Two atoms in a one-dimensional trap with a point barrier

Atoms A and B of masses 1 and 3 move on a continuous line, each in a harmonic trap with ħ = ω = 1, at whose centre sits a fixed point barrier C. Pairs repel by gδ(x − x′), with g(AB) = 2, g(AC) = 3 and g(BC) = 5. E is the third level of odd parity.

Bounds are rounded outwards (lower ones down, upper ones up). Gaps come from the printed numbers.

In mass-scaled coordinates this is a plane oscillator, where a pair of reduced mass μ makes a δ line of strength γ = g√μ: 2√(3/4) = 1.7321 for AB, 3√1 = 3.0000 for AC and 5√3 = 8.6603 for BC. Each ordering fills a wedge of angle φ, with cos²φ = (3/4) × 1/1² = 3/4 (30.00°) for BAC, cos²φ = (3/4) × 3/3² = 1/4 (60.00°) for ABC and φ = 90° for ACB. Free levels are 2, 2, 4, 4, 4, 4, 6, 6, …, and hard cores on all three pairs give 3 + 180°/90.00° in ACB, so 4 ≤ E ≤ 5.

Weinstein weakens each line by letting it act on only n Hermite modes. With G their free resolvent, each negative eigenvalue of 1/γ + G(ε) is a level lifted above ε. One mode for each line lifts this level by less than 0.01.

Rayleigh–Ritz with polynomials in each wedge's polar coordinates gives upper bounds. Gaps are relative to the shift from 4, about 0.647.
n | trial functions | lower | upper | gap | time
1 | hard cores | 4.00 | 5.00 | 155% | 0.13 s
2 | hard cores | 4.64 | 5.00 | 56% | 0.15 s
4 | 60 | 4.64723 | 4.64779 | 0.087% | 0.19 s
8 | 126 | 4.647305 | 4.647317 | 0.0019% | 0.31 s
16 | 270 | 4.6473136 | 4.6473154 | 0.00028% | 0.72 s
32 | 432 | 4.64731501 | 4.64731535 | 5.3×10⁻⁵% | 2.0 s
So 4.64731501 ≤ E ≤ 4.64731535. Eight modes give 4.559 without AB (whose trial ⟨V⟩ is 0.026), 4.000 without AC (whose trial ⟨V⟩ is 0.280) and 4.075 without BC (whose trial ⟨V⟩ is 0.023).

The same methods enclose the other low levels of this symmetry.
level | free | bounds (lower at n = 8) | all cores hard
lowest | 2 | [2.786075, 2.786083] | 1 + 180°/90.00° ≈ 3.000 in ACB
second | 2 | [3.432576, 3.432646] | 1 + 180°/60.00° ≈ 4.000 in ABC
fourth | 4 | [4.754914, 4.754934] | 1 + 360°/90.00° ≈ 5.000 in ACB
fifth | 4 | [5.27148, 5.27162] | 3 + 180°/60.00° ≈ 6.000 in ABC
sixth | 4 | [5.43435, 5.43452] | 1 + 180°/30.00° ≈ 7.000 in BAC

Scaling all couplings:
g(AB), g(AC), g(BC) | lower at n = 16 | upper
0.2, 0.3, 0.5 | 4.0916315 | 4.0916316
1, 1.5, 2.5 | 4.4057527 | 4.4057537
4, 6, 10 | 4.8240843 | 4.8240862
20, 30, 50 | 4.9654158 | 4.9654172